Twelve spin-polarized electrons in a three-dimensional parabolic dot

N = 12 spin-polarized electrons have H = Σ½(pᵢ² + rᵢ²) + ΣV(rᵢⱼ) on ℝ³, in oscillator units, with V = 4/r for each of 66 pair distances r. This is Hooke's atom with ω = 1/16 in atomic units. E is the ground-state energy.

Bounds are rounded outwards (lower ones down, upper ones up), and the constants in the tangent and Onsager bounds in the safe direction. Gaps come from the printed numbers.

Filling shells gives 1 × 1.5 + 3 × 2.5 + 6 × 3.5 + 2 × 4.5 = 39 for V = 0, of which 37.5 is internal. Keeping fractions x of the internal kinetic energy and y of the trap leaves 37.5√(xy).

Tangent: convexity in r² gives 1/r ≥ 3/(2 × 3.9) − r²/(2 × 3.9³). Over 66 pairs that uses 12 × 4/3.9³ ≤ 0.80919 of the trap, so E ≥ 1.5 + 37.5√0.19081 + 396/3.9, at least 119.41.

Pairs: give them 0.5 of the kinetic energy and 0.9 of the trap, as 1p²/12 + 0.9r²/24 + 4/r each. Its levels are certified to be at least 1.7040 in odd states. So E ≥ 1.5 + 37.5√(0.5 × 0.1) + 66 × 1.7040 ≥ 122.34. Giving them everything, as Hall and Post do, yields 121.86.

Onsager: centre a countercharge 12 on the centre of mass, ρ = 0, filling a ball of radius 3.9. Its potential is at least 18(1 − ρ²/45.63)/3.9, and its self-energy is 86.4/3.9. Spreading each electron in a ball of radius 3.9/∛12 costs at most 0.9∛12/3.9. As field energy is positive, ΣV + 0.80919 × ½Σρᵢ² ≥ 4 × (33.230 − 6.340) up to rounding, so E ≥ 1.5 + 37.5√0.19081 + 107.560, at least 125.44.

From above, average the C(10, 2) determinants of least quanta at internal frequency Ω. By relative quanta q, with 1/r in units of √(Ω/2π):
q | pairs | ⟨1/r⟩ | product
1 | 467/12 | 4/3 | 51.889
3 | 145/6 | 1 | 24.167
5 | 35/12 | 5/6 | 2.431
The sum is 78.487, so the energy is 1.5 + 18.75(Ω + 1/Ω) + 125.247√Ω, and Ω = 0.4 gives E ≤ 135.09.

Relative to the shift 135.09 − 39, the gaps are 16% for the tangent, 13% for pairs and 10% for Onsager, so 125.44 ≤ E ≤ 135.09.

For other N:
N | free | tangent point | tangent bound | radius | Onsager | Ω | upper
6 | 16 | 3.25 | 37.14 | 3.25 | 37.25 | 0.5 | 41.07
11 | 34.5 | 3.8 | 103.03 | 3.8 | 107.64 | 0.41 | 116.18
13 | 43.5 | 4 | 136.68 | 4 | 144.27 | 0.39 | 155.03
24 | 97 | 4.8 | 381.18 | 4.75 | 416.41 | 0.32 | 439.26